Exactly solvable pieces for the spin-1/2 Heisenberg model on the staggered dimer square lattice, J = (1, 3/4, 1/4)

Spins 1/2 sit on the infinite staggered dimer square lattice. Its 2D cell has two sites (A1, A2), and A2(−1,1) is A2 shifted by (−1,1) cells. Each cell's four bonds form three symmetry classes:
class 1, J₁ = 1: A1–A2 (making dimers)
class 2, J₂ = 3/4: A1–A2(−1,1) (making dimers)
class 3, J₃ = 1/4: A1–A2(−1,0), A1–A2(0,1) (making chains)
H = Σ J Sᵢ·Sⱼ counts each bond once, with ħ = 1. Bound the ground-state energy per site, e.

Decimal bounds are rounded outwards (lower ones down, upper ones up). Gaps and percentages come from the printed numbers.

Let cₖ be the mean of ⟨S·S⟩ over class k. The classes have 1/2, 1/2 and 1 bonds per site, so e = (1/2)c₁ + (3/8)c₂ + (1/4)c₃. An operator inequality on a small piece, averaged over its symmetry copies, constrains c₁, c₂ and c₃ in any state. Minimizing e under such constraints gives a lower bound. A piece's sites are numbered as listed, and a sum of spins shares its letter with its quantum number.

Single bonds allow −3/4 ≤ c₁, c₂, c₃ ≤ 1/4, so e ≥ −27/32, with the optimum c = (−3/4, −3/4, −3/4).

Stars.
(a) On the two-arm star {A1, A2, A2(−1,1)}, K = S₂+S₃ and T = S₁+K give S₁·K = (1/2)T(T+1) − (1/2)K(K+1) − 3/8, with minimum −1 at (K, T) = (1, 1/2) (next 0 at (0, 1/2), then 1/2 at (1, 3/2)). Its bonds 1–2 (class 1) and 1–3 (class 2) give c₁ + c₂ ≥ −1, which the last optimum's −3/2 violates.
(b) On the three-arm star {A1, A2, A2(−1,0), A2(0,1)}, K = S₂+S₃+S₄ and T = S₁+K give S₁·K = (1/2)T(T+1) − (1/2)K(K+1) − 3/8, with minimum −5/4 at (K, T) = (3/2, 1) (next −3/4 at (1/2, 0), then 1/4 at (1/2, 1)). Its bonds 1–2 (class 1) and 1–3, 1–4 (class 3) give c₁ + 2c₃ ≥ −5/4, which the last optimum's −9/4 violates.
By (a) and (b), e = (3/8)(c₁ + c₂) + (1/8)(c₁ + 2c₃) ≥ −3/8 − 5/32 = −17/32, now at c = (−3/4, −1/4, −1/4).

Complete multipartite pieces.
(c) On the square {A1, A1(1,0), A2, A2(0,1)} (opposite corners first), K = S₁+S₂, L = S₃+S₄ and T = K+L give K·L = (1/2)T(T+1) − (1/2)L(L+1) − (1/2)K(K+1), with minimum −2 at (K, L, T) = (1, 1, 0) (next −1 at (1, 1, 1)). Its bonds 1–3 (class 1), 2–4 (class 2) and 1–4, 2–3 (class 3) give c₁ + c₂ + 2c₃ ≥ −2, which the last optimum's −3/2 satisfies.
They gain nothing, as c = (−3/4, −1/4, −1/4) still satisfies the one inequality kept for these pieces.

Trial states give upper bounds.
Put A2 down and A1 up in every cell. Then 1 of 1, 1 of 1 and 2 of 2 bonds are antiparallel, so c = (−1/4, −1/4, −1/4) and e ≤ −9/32 = −0.28125.
On each antiparallel bond of class 1 or 2, with i up and j down, now apply exp(−2iθ SˣᵢSʸⱼ), and write s = sin θ, u = cos θ. These gates commute, and a partner of spin S shortens a site's mean spin by u^(2S). Summing 2S over a site's partners gives m = 2. With g = uᵐ⁻¹, a gated bond's ⟨S·S⟩ is multiplied by gᵢgⱼ + s(gᵢ + gⱼ), and any other's by u^(2S) for each partner that its ends don't share:
  c₁ = −(1/4)u² − (1/2)su
  c₂ = −(1/4)u² − (1/2)su
  c₃ = −(1/4)u⁴
At s = 0.45, c ≈ (−0.4003, −0.4003, −0.1590) and e ≤ −0.3900.
Or isolate the bond {A1, A2}, repeated in every cell. Rotation-averaged ground states make all other bonds vanish. So e ≤ (−3/4)/2 = −3/8 = −0.375.

Each row keeps the pieces above it, except in the last column. Gaps run from the exact fractions above to the −0.3900 of the gated state, relative to its magnitude.
pieces added | inequalities kept for these pieces (the strongest for each left side) | e ≥ | gap | e ≥ from these and single bonds
single bonds | 6 | −0.8438 | 116% | −0.8438
stars | 8 | −0.5313 | 36% | −0.5313
complete multipartite pieces | 1 | −0.5313 | 36% | −0.7188
The last column also rests on:
  for complete multipartite pieces, e = (3/8)c₁ + (1/4)c₂ + (1/8)(c₁ + c₂ + 2c₃) ≥ −9/32 − 3/16 − 1/4 = −23/32
Of the inequalities kept in all rows together, six aren't printed above, as no bound in the table needs them.

So −0.5313 ≤ e ≤ −0.3900. The gated state leaves slack 0.1994 in (a) and 0.5317 in (b). Multiplied by 3/8 and 1/8, that is 53% and 47% of the gap of 0.1413. With e ≤ −0.3900, the inequalities above force c₁ ≤ 0.127; c₂ ≤ 0.127; c₃ ≥ −0.689.

Varying J₃ alone also uses:
  2c₃ ≥ −1, from equal weights on the two-arm star {A1, A2(−1,0), A2(0,1)}
  c₁ + c₂ + 2c₃ ≥ −3/2, from equal weights on the four-arm star {A1, A2, A2(−1,0), A2(0,1), A2(−1,1)}
The bound is then a broken line:
J₃ | optimal c | e ≥
0 to 1 | (−3/4, −1/4, −1/4) | −15/32 − (1/4)J₃
1 to 2 | (−1/4, −1/4, −1/2) | −7/32 − (1/2)J₃